Keeping one direction of a positive remainder for a sum of exponentials

(a) A particle in three dimensions has H = −∇² + V with V = −20e^(−r) − 10e^(−2r) (ħ²/2m = 1). E₀ is its lowest energy. Compare V with a solvable potential, then improve that bound by the Cauchy–Schwarz inequality.
(b) As in (a), with V = −36e^(−r) − 10e^(−2r).

Bounds are rounded outwards (lower ones down, upper ones up). Percentages come from the rounded numbers as printed.

(a) The ground state has no node, so work among s states. On u = rψ, with u(0) = 0, H acts as −u″ + Vu. Put z = 1 − e^(−r) ∈ (0, 1), so that z′ = 1 − z and V = −30 + 40z − 10z².

With the Hulthén potential V₀ = −3/z, H₀ has levels eₙ = −(3 + (n + 1)²)²/(2n + 2)² while (n + 1)² < 3, and a continuum from −3. It has φ = z e^(−r) at energy e₀ = −4 and a gap Δ = 1 above it. The remainder P = V − V₀ + 9 is nonnegative,
  z(V − V₀ + 9) = 3 − 21z + 40z² − 10z³ = (z − 3/10)²(33 − 10z) + (z − 3/20)² + 3/400 ≥ 0
and dropping it gives E₀ ≥ −4 − 9 = −13.

Keep instead P ≥ |Pφ⟩⟨Pφ|/⟨P⟩ and H₀ ≥ e₀ + Δ(1 − |φ⟩⟨φ|). Their sum exceeds e₀ by at least the lower eigenvalue δ of a 2 × 2 matrix on the span of φ and Pφ, with trace Δ + ⟨P²⟩/⟨P⟩ and determinant Δ⟨P⟩. Averaging over the normalized φ², ⟨zⁿ⁺¹⟩/⟨zⁿ⟩ = (n + 3)/(n + 5), so ⟨1/z²⟩ = 6, ⟨1/z⟩ = 2, ⟨z⟩ = 3/5, ⟨z²⟩ = 2/5, ⟨z³⟩ = 2/7 and ⟨z⁴⟩ = 3/14. Then
  ⟨P⟩ = ⟨3/z − 21 + 40z − 10z²⟩ = 6 − 21 + 24 − 4 = 5
  ⟨P²⟩ = ⟨9/z² − 126/z + 681 − 1740z + 2020z² − 800z³ + 100z⁴⟩ = 54 − 252 + 681 − 1044 + 808 − 1600/7 + 150/7 = 279/7
  trace = 1 + (279/7)/5 = 314/35 and determinant = 5
so E₀ ≥ −13 + δ = −13 + 157/35 − √((157/35)² − 5) > −12.41. From above, φ itself gives E₀ ≤ −13 + 5 = −8.

Take u = (1 + 6z)φ with φ = z e^(−3r), so that u′/φ = 1/z + 8 − 30z. Averaging over the normalized φ², ⟨zⁿ⁺¹⟩/⟨zⁿ⟩ = (n + 3)/(n + 9), so ⟨1/z²⟩ = 28, ⟨1/z⟩ = 4, ⟨z⟩ = 1/3, ⟨z²⟩ = 2/15, ⟨z³⟩ = 2/33 and ⟨z⁴⟩ = 1/33. Then
  norm = ⟨1 + 12z + 36z²⟩ = 1 + 4 + 24/5 = 49/5
  kinetic = ⟨1/z² + 16/z + 4 − 480z + 900z²⟩ = 28 + 64 + 4 − 160 + 120 = 56
  potential = ⟨−30 − 320z − 610z² + 1320z³ − 360z⁴⟩ = −30 − 320/3 − 244/3 + 80 − 120/11 = −1638/11
and E₀ ≤ (56 − 1638/11)/(49/5) = −730/77 < −9.48.

So −12.41 ≤ E₀ ≤ −9.48, a gap of 30% of the binding energy. Numerically (uncertified) E₀ ≈ −9.610. On the same scale the lower bounds −13.00 and −12.41 miss it by 35% and 29%, and the upper bounds −8.00 and −9.48 by 17% and 1.4%. The projection recovers 17% of what dropping P lost. Temple's inequality can't use this φ and this gap, because ⟨P⟩ ≥ Δ.

(b) Put z = 1 − e^(−r) ∈ (0, 1), so that z′ = 1 − z and V = −46 + 56z − 10z².

With the Hulthén potential V₀ = −6/z, H₀ has levels eₙ = −(6 + (n + 1)²)²/(2n + 2)² while (n + 1)² < 6, and a continuum from −6. It has φ = z e^(−5r/2) at energy e₀ = −49/4 and a gap Δ = 6 above it. The remainder P = V − V₀ + 32/3 is nonnegative,
  z(V − V₀ + 32/3) = 6 − 106z/3 + 56z² − 10z³ = (z − 1/3)²(130/3 − 10z) + 6(z − 4/9)² ≥ 0
and dropping it gives E₀ ≥ −49/4 − 32/3 = −275/12.

Averaging over the normalized φ², ⟨zⁿ⁺¹⟩/⟨zⁿ⟩ = (n + 3)/(n + 8), so ⟨1/z²⟩ = 21, ⟨1/z⟩ = 7/2, ⟨z⟩ = 3/8, ⟨z²⟩ = 1/6, ⟨z³⟩ = 1/12 and ⟨z⁴⟩ = 1/22. Then
  ⟨P⟩ = ⟨6/z − 106/3 + 56z − 10z²⟩ = 21 − 106/3 + 21 − 5/3 = 5
  ⟨P²⟩ = ⟨36/z² − 424/z + 17284/9 − 12232z/3 + 11528z²/3 − 1120z³ + 100z⁴⟩ = 756 − 1484 + 17284/9 − 1529 + 5764/9 − 280/3 + 50/11 = 21295/99
  trace = 6 + (21295/99)/5 = 4853/99 and determinant = 30
so E₀ ≥ −275/12 + δ = −275/12 + 4853/198 − √((4853/198)² − 30) > −22.30. From above, φ itself gives E₀ ≤ −275/12 + 5 = −215/12 < −17.91.

Take u = (1 + 5z)φ with φ = z e^(−3r), so that u′/φ = 1/z + 6 − 25z. Averaging over the normalized φ², ⟨zⁿ⁺¹⟩/⟨zⁿ⟩ = (n + 3)/(n + 9), so ⟨1/z²⟩ = 28, ⟨1/z⟩ = 4, ⟨z⟩ = 1/3, ⟨z²⟩ = 2/15, ⟨z³⟩ = 2/33 and ⟨z⁴⟩ = 1/33. Then
  norm = ⟨1 + 10z + 25z²⟩ = 1 + 10/3 + 10/3 = 23/3
  kinetic = ⟨1/z² + 12/z − 14 − 300z + 625z²⟩ = 28 + 48 − 14 − 100 + 250/3 = 136/3
  potential = ⟨−46 − 404z − 600z² + 1300z³ − 250z⁴⟩ = −46 − 404/3 − 80 + 2600/33 − 250/33 = −2084/11
and E₀ ≤ (136/3 − 2084/11)/(23/3) = −4756/253 < −18.79.

So −22.30 ≤ E₀ ≤ −18.79, a gap of 19% of the binding energy. Numerically (uncertified) E₀ ≈ −18.908. On the same scale the lower bounds −22.92 and −22.30 miss it by 21% and 18%, and the upper bounds −17.91 and −18.79 by 5.3% and 0.62%. The projection recovers 15% of what dropping P lost.